12 repelling beads joined by 14 springs

Classical beads a to l move in three dimensions. Each of the springs ab, af, bc, cd, de, dl, ef, eg, gh, gl, hi, ij, jk, kl has the energy r²/2, and each of the 66 pairs of beads adds 1/r, r being their distance. Springs can cross. Enclose the lowest energy E₀.

Bounds are rounded outwards (lower ones down, upper ones up), the best c down, and energies in other dimensions up. Gaps come from the printed bounds.

For any w > 0, 1/r ≥ m(w) − wr²/2 with m = (3/2)w^(1/3), and equality at w = 1/r³. Giving each pair a weight w leaves Σ m(w) plus a quadratic form in the positions, with the matrix Ω = L − L(w), where L is the springs' graph Laplacian and L(w) that of the weights. So Ω ⪰ 0 proves E₀ ≥ Σ m(w).

Equal weights. The degrees are 2, 2, 2, 3, 3, 2, 3, 2, 2, 2, 2, 3, and det(λ − L) = λ(λ − 1)²(λ − 2)(λ − 3)²(λ − 4)(λ² − 4λ + 1)(λ³ − 10λ² + 29λ − 22). Its lowest nonzero root, 0.2679, must cover the eigenvalue 12w of L(w), so w = 0.02232 (rounded down) and E₀ ≥ 27.87.

Paths. There are 14, 18, 16, 10, 6, 2 pairs at graph distances D = 1, 2, 3, 4, 5, 6. Try w = c/D³. By Cauchy–Schwarz a pair's r² is at most D times the sum of r² along a shortest path, so it loads each spring there by c/D², shared equally among such paths. The loads, divided by c, are
dl eg: 1 + 3/4 + 5/9 + 5/16 + 3/25 + 1/36 = 2.7658
cd ef gh kl: 1 + 3/4 + (9/2)/9 + 4/16 + 3/25 + 1/36 = 2.6478
de gl: 1 + 3/4 + (7/2)/9 + (7/3)/16 + (4/3)/25 + (1/2)/36 = 2.3519
af bc hi jk: 1 + 2/4 + (5/2)/9 + 2/16 + 2/25 + 1/36 = 2.0106
ab ij: 1 + 2/4 + (3/2)/9 + (2/3)/16 + (2/3)/25 + (1/2)/36 = 1.7489
Loads up to 1 keep Ω ⪰ 0, so c ≈ 0.3616. The unrounded c gives m ≈ 1.0686, 0.5343, 0.3562, 0.2672, 0.2137, 0.1781 and E₀ ≥ 34.58. Testing Ω directly allows c = 0.4421, for 36.98.

Free weights. E is convex in the Gram matrix of the beads, so its minimum in 11 dimensions is easy to find, and its unrounded distances give the best w, here rounded down.
pairs | D | r | w | m
ab ij | 1 | 1.222 | 0.547 | 1.22674
af bc hi jk | 1 | 1.282 | 0.474 | 1.16955
cd ef gh kl | 1 | 1.468 | 0.315 | 1.02061
de gl | 1 | 1.326 | 0.428 | 1.13042
dl eg | 1 | 1.499 | 0.296 | 0.99967
ac bf hj ik | 2 | 2.115 | 0.105 | 0.70765
ae bd gi jl | 2 | 2.543 | 0.0607 | 0.58950
ce df gk hl | 2 | 2.286 | 0.0837 | 0.65614
cl dk eh fg | 2 | 2.924 | 0.04 | 0.51299
dg el | 2 | 2.002 | 0.124 | 0.74799
ad be gj il | 3 | 2.844 | 0.0434 | 0.52713
ag bl dj ei | 3 | 4.042 | 0.0151 | 0.37075
cf hk | 3 | 2.314 | 0.0806 | 0.64794
cg dh ek fl | 3 | 3.409 | 0.0252 | 0.43977
ck fh | 3 | 4.265 | 0.0128 | 0.35088
ah bk cj fi | 4 | 5.452 | 0.00617 | 0.27512
al bg di ej | 4 | 4.238 | 0.0131 | 0.35360
ch fk | 4 | 4.852 | 0.00875 | 0.30910
ai bj | 5 | 6.585 | 0.0035 | 0.22774
ak bh ci fj | 5 | 5.706 | 0.00538 | 0.26284
aj bi | 6 | 6.697 | 0.00332 | 0.22377
Ω has the diagonal 0.723, 0.723, 0.843, 1.556, 1.556, 0.843, 1.556, 0.843, 0.723, 0.723, 0.843, 1.556, and exact elimination finds only the positive pivots 0.723, 0.440, 0.346, 0.499, 1.26, 0.09, 0.738, 0.369, 0.130, 0.02, 0.01. So E₀ ≥ 39.271. Weights of 14 digits (0.02 s) give 39.299374, and with the best of 150 descents in 3D,
39.299374 ≤ E₀ ≤ 39.299375.

Relative to the upper bound, the gap is 29% with equal weights, 12% with paths, 5.9% with the best c and under 0.0001% with free weights. The relaxed optimum spans 2 dimensions (numerically), with Σx² = 63.8, 8.61 along its principal axes. In a ground state the form ½ Σ Ω_ij x_i·x_j of the 14-digit weights can't exceed their gap, 1×10⁻⁶. Past its lowest 3, the eigenvalues of that Ω exceed 0.15, so the squared distances from a plane sum to at most 2×10⁻⁵. In 1D the best found is 60.617.